Young-diagram inequalities for the SU(3) chain of edge-sharing pentagons

For each n ∈ ℤ, the sites aₙ, bₙ and cₙ have three states (colours), P swaps two sites, and

H = Σₙ [P(aₙ, bₙ₊₁) + P(bₙ, cₙ) + P(cₙ, aₙ₊₁) + P(aₙ, bₙ)].

Bound the ground-state energy per cell, e, in exact rationals.

Bounds and percentage ranges are rounded outwards (lower ends down, upper ends up), but values after ≈ are rounded to the nearest. The gap and percentages come from the printed bounds.

Averaged over n, let x = ⟨P(aₙ, bₙ₊₁)⟩, y = ⟨P(bₙ, cₙ) + P(cₙ, aₙ₊₁)⟩/2 and z = ⟨P(aₙ, bₙ)⟩, so that e = x + 2y + z. A block here is two groups of sites, with one coupling inside each and one between them. The sum P(A) of all swaps in a group equals Σ(column − row) over the boxes of its Young diagram, which has at most three rows and is written by row lengths. The swaps across are P(A; B) = P(A ∪ B) − P(A) − P(B), and α⊗β → γ gives the diagrams of A, B and A ∪ B. A block's lowest level, averaged over its images under the lattice's symmetries, is a linear inequality on the means, and a linear program combines these.

Single bonds give x ≥ −1, y ≥ −1 and z ≥ −1, so e ≥ −1 − 2 − 1 = −4. Such blocks of three gain nothing in x, y and z alone.

Blocks of four sites:
- P(a₁, a₂, c₂; b₂) is least for [21]⊗[1] → [211], at −2 − 0 = −2, so x + y + z ≥ −2 (the last optimum had −3).
Then e = (x + y + z) + y ≥ −2 − 1 = −3. An optimal point is x = −1, y = −1, z = 0. Such blocks of five or six gain nothing in x, y and z alone.

Bring in the uncoupled p = ⟨P(bₙ, aₙ₊₁)⟩, which must cancel in the end:
- P(a₁, a₂, c₂, a₃; b₂) is least for [22]⊗[1] → [221], at −2 − 0 = −2, tied with [31]⊗[1] → [311], so x + y + z + p ≥ −2.
- 2P(b₁, a₂; c₁) − P(b₁, a₂) is least for [11]⊗[1] → [111], at 2(−3 + 1) − (−1) = −3, tied with [2]⊗[1] → [21], so 4y − p ≥ −3.
Then e = (3/4)(x + y + z) + (1/4)(x + y + z + p) + (1/4)(4y − p) ≥ −3/2 − 1/2 − 3/4 = −11/4 = −2.75. An optimal point is x = −1, y = −3/4, z = −1/4, p = 0.

Bring in the uncoupled q = ⟨P(aₙ, cₙ) + P(cₙ, bₙ₊₁)⟩/2, r = ⟨P(aₙ, aₙ₊₁) + P(bₙ, bₙ₊₁)⟩/2 and t = ⟨P(aₙ, cₙ₊₁) + P(cₙ, bₙ₊₂)⟩/2, which must cancel in the end:
- P(a₁, b₁, b₃; c₁, a₂, b₂) + 2P(c₁, a₂, b₂) is least for [111]⊗[111] → [222], at (−3 + 3 + 3) + 2×(−3) = −3, tied with four others, so 2x + 3y + 2z + p + 3q + 3r + t ≥ −3.
- P(b₁, c₁, b₂, b₃, c₃; a₂) is least for [32]⊗[1] → [321], at 0 − 2 = −2, tied with [41]⊗[1] → [411], so x + y + z + p + t ≥ −2.
- 3P(a₁, a₂, c₂; b₂) − P(a₁, a₂, c₂) is least for [21]⊗[1] → [211], at 3(−2 − 0) − 0 = −6, tied with [3]⊗[1] → [31], so 3x + 3y + 3z − q − r − t ≥ −6.
Then e = (1/13)(2x + 3y + 2z + p + 3q + 3r + t) + (2/13)(x + y + z + p + t) + (3/13)(3x + 3y + 3z − q − r − t) + (3/13)(4y − p) ≥ −3/13 − 4/13 − 18/13 − 9/13 = −34/13 ≈ −2.6154. An optimal point is x = −17/26, y = −3/4, z = −6/13, p = 0, q = 17/52, r = 11/52, t = −7/52.

All two-group blocks of up to six among nine consecutive sites (ordered a₁, b₁, c₁, a₂, …), with 16 unknowns, give e ≥ −2.6022 from 11 inequalities, a separate certificate that is not printed. The uncoupled p, q, r and t were picked with hindsight, by trying subsets of the means in this program's certificate.

From above, take products of antisymmetrized blocks. A swap is −1 inside one, and between blocks its mean is the chance of equal colours. Periods of 1, 2, 3 and 4 cells were searched.
- Single sites, repeated every cell: give colour 1 to a₁, colour 2 to b₁ and colour 3 to c₁. Then x = 0, y = 0 and z = 0, so e ≤ 0.
- Pairs, repeated every cell: antisymmetrize b₁c₁ in colours {1, 2}; give colour 3 to a₁. Then x = 0, y = (−1 + 0)/2 = −1/2 and z = 0, so e ≤ −1.
- Up to three sites, repeated every cell: antisymmetrize a₁b₁c₁ in a singlet. Then x = 1/3, y = (−1 + 1/3)/2 = −1/3 and z = −1, so e ≤ −4/3 ≈ −1.3333.

Numerically, weighted clusters of 9 sites certify e ≥ −2.382 (0.8 s for the best cluster tried), and a matrix-product state of bond dimension 32 certifies e ≤ −2.137 (4 s). The gap between the rational bounds −2.6022 (from all two-group blocks) and −4/3 is 1.27, about 37% of the best upper bound's depth below the infinite-temperature energy of 4/3. By the numerical bounds, the rational lower bound's own error is 17 to 37% of that gap.

The matrix-product state has x = −0.314, y = −0.684, z = −0.455, p = 0.056, q = 0.149, r = 0.542 and t = 0.214 (uncertified).

With coupling J on the z bonds, e = x + 2y + Jz. Leaving out the uncoupled pairs, the inequalities above give:

J | optimal x, y, z | e ≥
0 to 1 | −1, −1, 0 | −3
1 to 4 | 0, −1, −1 | −2 − J